Is there a gap in a qutrit chain with the moves 01 ↔ 10, 02 ↔ 11 and 12 ↔ 21?

Each site of an infinite chain has the states |0⟩, |1⟩, |2⟩, and H = Σhᵢ, where hᵢ acts on 2 consecutive sites as P₁ + P₂ + P₃ + P₄, with orthogonal projectors on
P₁: 3|01⟩ − |10⟩
P₂: |02⟩ − |11⟩
P₃: |12⟩ + |21⟩
P₄: the span of |20⟩, |22⟩
Bound Δ, the infimum of the positive spectrum over all finite defects and domain walls between zero-energy states.

All bounds are rounded outwards (lower ones down, upper ones up). The percentage width comes from the printed bounds, as does the percentage after “at least”, which is rounded down.

The moves conserve the count N(1) + 2N(2). Up to period 3, the repeating pattern on which no term acts is 0.

Upper bounds. H maps a finite defect in such patterns only to other shapes and positions of it, and any positive level among these is at least Δ (z is the Bloch phase per step, tried at ±1). A search of hundreds of defects for low levels gave this example:
- …000 1 000… only hops, in steps of 1. On it 10H = 10 − 3z − 3z⁻¹. At z = 1 this is 2/5.

On 3 sites, h₁+h₂ splits the strings on which it acts into connected classes:
001 010 100: [[9,−3,0], [−3,10,−3], [0,−3,1]]/10, eigenvalues 0, 7/10, 13/10
002 011 020 101 110: [[5,−5,0,0,0], [−5,14,0,−3,0], [0,0,15,0,−5], [0,−3,0,10,−3], [0,0,−5,−3,6]]/10, characteristic polynomial (x − 1)(400x⁴ − 1600x³ + 1964x² − 728x + 81), eigenvalues 0.218, 0.309, 1, 1.69, …
012 021 102 111: [[14,5,−3,0], [5,10,0,−5], [−3,0,6,−5], [0,−5,−5,10]]/10, characteristic polynomial 5x⁴ − 20x³ + 25x² − 10x + 1, eigenvalues 0.149, 0.474, 1.53, 1.85
022 112 121 202 211: [[3,−1,0,0,0], [−1,2,1,0,0], [0,1,2,0,1], [0,0,0,3,−1], [0,0,1,−1,2]]/2, characteristic polynomial (x − 2)(4x² − 6x + 1)(4x² − 10x + 5), eigenvalues (3 − √5)/4, (5 − √5)/4, (3 + √5)/4, (5 + √5)/4, …
120 201 210: [[15,0,5], [0,19,−3], [5,−3,6]]/10, characteristic polynomial (x − 2)(20x² − 40x + 11), eigenvalues (10 − 3√5)/10, (10 + 3√5)/10, 2
122 212 221: [[3,1,0], [1,2,1], [0,1,3]]/2, eigenvalues 1/2, 3/2, 2
200: 1
220 (and 1 more with this spectrum): 2

A short certificate, checked exactly, is M = 0.57{h₁,h₂} + 0.43{h₂,h₃} + {h₁,h₃} + ΣᵢΣ_P aᵢ(P) Pᵢ ≥ 0, where h = ΣP:
projector | a₁, a₂, a₃ | 1 − Σa
P₁ | 0.15, 0.5, 0.11 | 0.24
P₂ | 0.38, 0.15, 0.23 | 0.24
P₃ | 0.3, 0.38, 0.08 | 0.24
P₄ | 0.01, 0.65, 0.1 | 0.24
The anticommutators have total weight 1 at each distance up to 2, as in H², and farther terms commute and have products ≥ 0. So the translates of M add up to at most H² − 0.24H, and Δ ≥ 0.24.

Lower bounds. Let εₘ be the least nonzero level of m consecutive terms with open ends. Terms more than 1 apart commute, so their products are ≥ 0, and ‖h‖ ≤ 1. Squaring the block and adding its translates, as Knabe did, then gives Δ ≥ (mεₘ − 1)/(m − 1). Gosset and Mozgunov's weights j(m + 1 − j) on the terms give (28/27)(ε₆ − 3/28) at m = 6. More flexibly, a semidefinite program makes Σᵢⱼhᵢhⱼ/(m − |i − j|) − γΣhᵢ/m + Y⊗1 − 1⊗Y ≥ 0 on the block, where Y acts on the excited states of m − 1 terms, within each class of strings that they connect. Over all translates Y cancels and only distant products are missing, so H² ≥ γH and Δ ≥ γ.
m | largest matrix | εₘ ≥ | in the class of | Knabe | Gosset–Mozgunov | unknowns in Y | γ | seconds
2 | 5 | 0.1493 | 012 | none | none | 5 | fails (≈ −0.48) | 0.02
3 | 12 | 0.2468 | 0012 | none | none | 58 | 0.399999 | 0.06
4 | 30 | 0.2504 | 00002 | 0.000533 | 0.06 | – | not run | 0.02
5 | 76 | 0.2501 | 000002 | 0.0626 | 0.117 | – | not run | 0.04
6 | 196 | 0.2500 | 0000002 | 1/10 | 4/27 | – | not run | 0.2

What mattered at m = 3. Each version of that inequality is limited by a worst block state (uncertified), whose products at distance 0, 1, … add up to about the best γ, in units of its energy. With Y = 0 it has 45, 50, 5% of its energy on successive terms, whereas Y forces equal shares.
version | % of its energy in the leading parts of h | products by distance | γ
Y = 0 | P₂: 48, P₄: 42, P₁: 10 | 1.000, −1.126, 0.002 | none
no products beyond distance 1 | P₂: 37, P₄: 28, P₃: 20, P₁: 15 | 1.000, −1.145 | none
full | P₁: 100 | 1.000, −0.600, ≈0 | 0.399999

So 0.399999 ≤ Δ ≤ 2/5, a width of under 0.001% of the upper bound. The level ε₆ ≤ 0.2501, with 47, 49, 3, 1, <1, ≈0% of its energy on successive terms, lies at least 37% below Δ: the ends put it inside the bulk gap.